Stability against breakup of charges (+3, +1, −1, −3) of masses (1, 1, 1, 1)

Four point charges move in continuous three-dimensional space, with H = Σ pᵢ²/2mᵢ + Σᵢ<ⱼ qᵢqⱼ/rᵢⱼ and ħ = 1. Particles 1 to 4 have charges +3, +1, −1, −3 and masses 1, 1, 1, 1. E is the bottom of the spectrum, at zero total momentum. Labels such as 13 name groups of particles. Is there a bound state, and by how much?

All bounds are rounded outwards (lower ones down, upper ones up). Percentages come from the printed numbers and, except the first trial function's, are rounded down.

By the HVZ theorem the continuum starts at the lowest breakup into two fragments. A trial energy proves binding only against lower bounds on those. A fragment with no attraction counts as 0, and a pair with attraction −g/r and ν = 1/mᵢ + 1/mⱼ has −g²/(2ν). Triples are bounded below by a verified local energy (Barta) or by their pairs. Upper bounds come from Gaussians or from their own breakups. Rounded outwards:
13, 24: g = 3, ν = 2, energy −2.25
14: g = 9, ν = 2, energy −20.25
23: g = 1, ν = 2, energy −0.25
123, 234: [−2.253240, −2.250000], not shown to be below its pair 13
124, 134: [−20.274720, −20.250000], not shown to be below its pair 14

The breakups, up to symmetry, are:
fragments | their charges | energy
14 + 23 | 0, 0 | −20.5
124 + 3 | +1, −1 | [−20.274720, −20.250000]
13 + 24 | +2, −2 | −4.5
123 + 4 | +3, −3 | [−2.253240, −2.250000]
12 + 34 | +4, −4 | 0
The lowest is 14 + 23.

A first trial function is exp(−Σ aᵢⱼrᵢⱼ²), with a₁₃ = a₂₄ = 0.0043, a₁₄ = 5.7, a₂₃ = 0.069 and the rest zero. Its kinetic energy is (3/2)Σaν ≈ (3/2)(2 × 0.0043 × 2 + 5.7 × 2 + 0.069 × 2) ≈ 17.33. Each ⟨1/r⟩ is √(8/(πΩ)), where Ω is the pair's resistance in a network of conductances aᵢⱼ: Ω₁₂ = Ω₃₄ = 119.8, Ω₁₃ = Ω₂₄ = 119.8, Ω₁₄ = 0.1754, Ω₂₃ = 14.05. The potential energy is 6 × 0.1458 − 6 × 0.1458 − 9 × 3.810 − 0.4257 ≈ −34.72. The total, about −17.39, is 15% short of −20.500000.

Sums of such Gaussians, symmetrized and with every aᵢⱼ locally optimized as a random search adds terms, under a growing cap on their widths, give in ball arithmetic the upper bounds U. Margins are relative, and rounded down.
Gaussians | U | margin below −20.500000 | seconds
1 | −17.3999 | −15.2% | 0.04
3 | −20.3390 | −0.786% | 0.2
8 | −20.4800 | −0.0976% | 0.5
20 | −20.499002 | −0.00487% | 1.0
60 | −20.499825 | −8.54×10⁻⁴% | 2.0
200 | −20.499954 | −2.25×10⁻⁴% | 7.5

The best U stays 4.6×10⁻⁵ above the fragments' upper bound, with ⟨r₁₂⟩ = 160 in the last trial state. So no binding is found, though these bounds don't exclude it. A separate splitting of H into triples gives E ≥ −20.536, so the binding energy is at most 0.0360.